Bounds on the spread of a π₃ hole in phenylboronic acid

Phenylboronic acid, C₆H₇BO₂, has the SMILES OB(O)c1ccccc1, whose order numbers its heavy atoms. It is held planar, with these (y, z) in Å and their images under y → −y: O1 (1.21, −2.57), B2 (0, −1.92), C4 (0, −0.36), C5 (1.21, 0.36), C6 (1.21, 1.76), C7 (0, 2.46), H on O1 (1.15, −3.54). The other hydrogens lie on the outer bisectors, with C–H = 1.09 Å. Ĥ is the Coulomb Hamiltonian of 8 of its 10 valence π electrons (56 electrons in all are frozen) in 8 orbitals: π₂² π₃² π₄² π₅² of Hartree–Fock (RHF) in 6-31G, and the 4 virtual π combinations closest to the STO-3G space. Its rounded integrals define a finite-basis problem, not the continuum one. Energies are in eV, with totals counted from E(RHF) = −405.664 Eh. The Fock levels are π₂ −13.88 (50% each on O1 and O3), π₃ −13.23, π₄ −8.89 (34% on C4), π₅ −8.77 (26% each on C6 and C8), π₆ 5.24 (26% on B2), π₇ 6.69 (26% each on C5 and C9), π₈ 9.31 (44% on B2) and π₉ 13.28 (24% on C4). Percentages are uncertified weights of orbitals on atoms and, below, of vectors in excitations i → a of the RHF determinant (only the largest are listed).

ψ is the lowest of 900 ¹A₁ states (in C₂v). An electron is suddenly removed from π₃. Bound the probability F(t) that the ion is left less than t above ψ, from k Lanczos steps on the normalized hole state. Their diagonal and off-diagonal elements a_k and b_k are fixed by its first 2k energy moments (ψ comes from an untimed, verified diagonalization). Bounds are rounded outwards. Widths are taken from the printed bounds; other table entries, intermediate steps and diagnostics use unrounded values.

The π₃ spin orbital has occupation 0.9820, and its hole spreads over 1182 ²B₁ states with mean a₁ = 13.565, against Koopmans' 13.23. The variance, b₁² = 2.903², is 41% π₄ π₅ → π₇, 16% π₅² → π₆ and 14% π₄² → π₆. By Cantelli, F(10) ≤ 2.903²/(2.903² + 3.565²) ≈ 0.399 and F(22) ≥ 8.435²/(2.903² + 8.435²) ≈ 0.894.

With a₂ = 20.007 and b₂ = 6.305, the orthonormal polynomials at t = 16 are p₁ = 2.435/2.903 = 0.8388 and p₂ = (−4.007×0.8388 − 2.903)/6.305 = −0.9935. So a line at 16 can hold at most 1/(1 + 0.8388² + 0.9935²) ≈ 0.372. It does so when the Lanczos matrix is extended to 3×3 with the diagonal element 16 − 6.305×0.8388/(−0.9935) ≈ 21.3, which gives the rounded weights 0.6076 at 11.6, 0.3717 at 16 and 0.0207 at 27.3. By the Chebyshev–Markov–Stieltjes inequalities, its weight below t, without and with that line, encloses the true one: F(16) is in [0.607, 0.980]. No gap is needed.

The chain goes on with (a, b) = (29.3, 6.0), (41.0, 10.0), …, and 32 steps take 18 ms. The table bounds F(t), and its last row the most that any cell of a fine partition of the energy axis can hold:
t | k = 1 | k = 2 | k = 4 | k = 8 | k = 16 | k = 32
10 | [0, 0.399] | [0, 0.212] | [0, 0.009] | [0, 0.001] | [0, 0.001] | [0, 0.001]
12 | [0, 0.776] | [0, 0.747] | [0, 0.738] | [0, 0.563] | [0, 0.207] | [0, 0.001]
13 | [0, 0.964] | [0.019, 0.931] | [0.631, 0.774] | [0.749, 0.754] | [0.752, 0.753] | [0.752, 0.753]
14 | [0.021, 1] | [0.235, 0.958] | [0.712, 0.781] | [0.751, 0.754] | [0.752, 0.753] | [0.752, 0.753]
15 | [0.196, 1] | [0.462, 0.970] | [0.732, 0.795] | [0.752, 0.756] | [0.752, 0.754] | [0.752, 0.753]
16 | [0.412, 1] | [0.607, 0.980] | [0.740, 0.826] | [0.752, 0.759] | [0.752, 0.755] | [0.753, 0.754]
18 | [0.699, 1] | [0.757, 0.994] | [0.759, 0.994] | [0.804, 0.991] | [0.841, 0.990] | [0.974, 0.986]
22 | [0.894, 1] | [0.896, 1] | [0.979, 0.995] | [0.987, 0.993] | [0.988, 0.992] | [0.989, 0.991]
any one line | ≤ 1 | ≤ 0.92 | ≤ 0.77 | ≤ 0.76 | ≤ 0.76 | ≤ 0.76

Diagonalization (uncertified) finds the main lines 0.75 at 12.03 (72% π₃ hole) and 0.23 at 17.79 (30% π₄ π₅ → π₇). By k = 32, at least 24% of the π₃ hole is provably outside its strongest line.

For each hole, the same bounds on F at a window's two ends bound the weight in it:
hole | occupation | a₁ | b₁ | k | heaviest Ritz line | window | weight in it
π₂ | 0.998 | 13.98 | 1.81 | 32 | 0.941 at 13.55 | 12 to 16 | [0.941, 0.942]
π₃ | 0.982 | 13.56 | 2.90 | 32 | 0.753 at 12.03 | 10 to 14 | [0.752, 0.753]
π₄ | 0.960 | 9.61 | 2.95 | 32 | 0.948 at 8.94 | 7 to 11 | [0.947, 0.948]
π₅ | 0.958 | 9.52 | 2.91 | 32 | 0.945 at 8.84 | 7 to 11 | [0.945, 0.946]